Counting the levels of a sum of two powers

In the continuum in three dimensions, H = −∇² + V(r) (ħ = 1, mass ½), with V(r) = r^(5/2) + 0.2r. For E = 20, 15 and 9, limit the number N(ℓ) of levels below E with angular momentum ℓ, and the total Σ(2ℓ + 1)N(ℓ).

Limits and their constants are rounded outwards to the digits shown (lower ones down, upper ones up), before being turned into whole counts. The tables' limits and the percentages come from the printed numbers.

In t = ln r, N(ℓ) counts the levels of −d²/dt² − q below −λ², where λ = ℓ + ½ and q = r²(E − V). At E = 20, q = 20r² − 0.2r³ − r^(9/2), which peaks at r ≈ 2.4 and vanishes at 3.27. As q ≤ 61.11 ≤ 8.5², only ℓ ≤ 7 can count (Hardy). Each nodal interval needs its own share of ∫q₊^p dt, where q₊ = max(q, 0) (Bargmann for p = 1, otherwise Glaser–Martin–Grosse–Thirring):
∫q₊ dt ≈ 58.651, times 1/2, gives N ≤ 29.33/λ
∫q₊² dt ≈ 2374.0, times 3/16, gives N ≤ 445.2/λ³
∫q₊⁴ dt ≈ 6056100, times 945/8192, gives N ≤ 698700/λ⁷
∫√q₊ dt ≈ 11.895, times 2/π, gives N ≤ 7.58, as V is monotonic (Calogero–Cohn)
Solvable wells in t, with y ∝ r^b, give both limits. Morse's c + A(2y − y²) has ⌈(√A − √(λ² − c))/|b| − ½⌉ levels. A negative count means none. Interval arithmetic proves:
(a) Aimed at ℓ = 0, y = (r/2.4)^(5/2) allows q ≥ 59(2y − y²), so N ≥ ⌈2.572 − 2λ/5⌉.
(b) Aimed at ℓ = 0, y = (r/2.4)² allows q ≤ 62(2y − y²), so N ≤ ⌈3.438 − λ/2⌉.
The table has the three integral limits that depend on λ, which are to be rounded down, and the lettered ones, which are to be rounded up. Then come the range that all the limits prove, Calogero and Cohn's included, and the true N from a validated node count.
ℓ | p=1 | p=2 | p=4 | (a) | (b) | proved | N
0 | 58.7 | 3570 | 89500000 | 2.37 | 3.19 | 3–4 | 4
1 | 19.6 | 132 | 40900 | 1.97 | 2.69 | 2–3 | 3
2 | 11.8 | 28.5 | 1150 | 1.57 | 2.19 | 2–3 | 3
3 | 8.38 | 10.4 | 109 | 1.17 | 1.69 | 2 | 2
4 | 6.52 | 4.89 | 18.7 | 0.77 | 1.19 | 1–2 | 2
5 | 5.34 | 2.68 | 4.59 | 0.37 | 0.69 | 1 | 1
6 | 4.52 | 1.63 | 1.43 | −0.03 | 0.19 | 0–1 | 1
7 | 3.92 | 1.06 | 0.53 | −0.43 | −0.31 | 0 | 0
The total, 84, is bracketed by 3 + 6 + 10 + 14 + 9 + 11 = 53 and 4 + 9 + 15 + 14 + 18 + 11 + 13 = 84. For ℓ ≤ 7, Bargmann alone allows 432, and all the integrals 183. Numerically, as λ rises from ½, N drops at λ ≈ 0.57, 2.60, 4.67 and 6.76. These have Σλ ≈ 14.60 and Σλ³ ≈ 428.5, which are 50% and 96% of their Lieb–Thirring limits, 29.33 and 445.2.

At E = 15, q = 15r² − 0.2r³ − r^(9/2), which peaks at r ≈ 2.1 and vanishes at 2.91. As q ≤ 36.12 ≤ 6.5², only ℓ ≤ 5 can count. The integrals are about 34.684, 829.72, 739290 and 9.1493, so N ≤ 17.35/λ, 155.6/λ³, 85290/λ⁷ and 5.83.
(a) Aimed at ℓ = 0, y = (r/2.1)^(5/2) allows q ≥ 36(2y − y²), so N ≥ ⌈1.900 − 2λ/5⌉.
(b) Aimed at ℓ = 0, y = (r/2.1)² allows q ≤ 37(2y − y²), so N ≤ ⌈2.542 − λ/2⌉.
ℓ | p=1 | p=2 | p=4 | (a) | (b) | proved | N
0 | 34.7 | 1250 | 11000000 | 1.70 | 2.30 | 2–3 | 3
1 | 11.6 | 46.2 | 5000 | 1.30 | 1.80 | 2 | 2
2 | 6.94 | 9.96 | 140 | 0.90 | 1.30 | 1–2 | 2
3 | 4.96 | 3.63 | 13.3 | 0.50 | 0.80 | 1 | 1
4 | 3.86 | 1.71 | 2.29 | 0.10 | 0.30 | 1 | 1
5 | 3.16 | 0.94 | 0.57 | −0.30 | −0.20 | 0 | 0
The total, 35, is bracketed by 2 + 6 + 5 + 7 + 9 = 29 and 3 + 6 + 10 + 7 + 9 = 35.

At E = 9, q = 9r² − 0.2r³ − r^(9/2), which peaks at r ≈ 1.7 and vanishes at 2.36. As q ≤ 14.14 ≤ 4.5², only ℓ ≤ 3 can count. The integrals are about 13.597, 127.34, 17388 and 5.7315, so N ≤ 6.799/λ, 23.88/λ³, 2006/λ⁷ and 3.65.
(a) Aimed at ℓ = 0, y = (r/1.7)^(5/2) allows q ≥ 14(2y − y²), so N ≥ ⌈0.996 − 2λ/5⌉.
(b) Aimed at ℓ = 0, y = (r/1.7)² allows q ≤ 15(2y − y²), so N ≤ ⌈1.437 − λ/2⌉.
ℓ | p=1 | p=2 | p=4 | (a) | (b) | proved | N
0 | 13.6 | 192 | 257000 | 0.79 | 1.19 | 1–2 | 2
1 | 4.54 | 7.08 | 118 | 0.39 | 0.69 | 1 | 1
2 | 2.72 | 1.53 | 3.29 | −0.01 | 0.19 | 0–1 | 1
3 | 1.95 | 0.56 | 0.32 | −0.41 | −0.31 | 0 | 0
The total, 10, is bracketed by 1 + 3 = 4 and 2 + 3 + 5 = 10.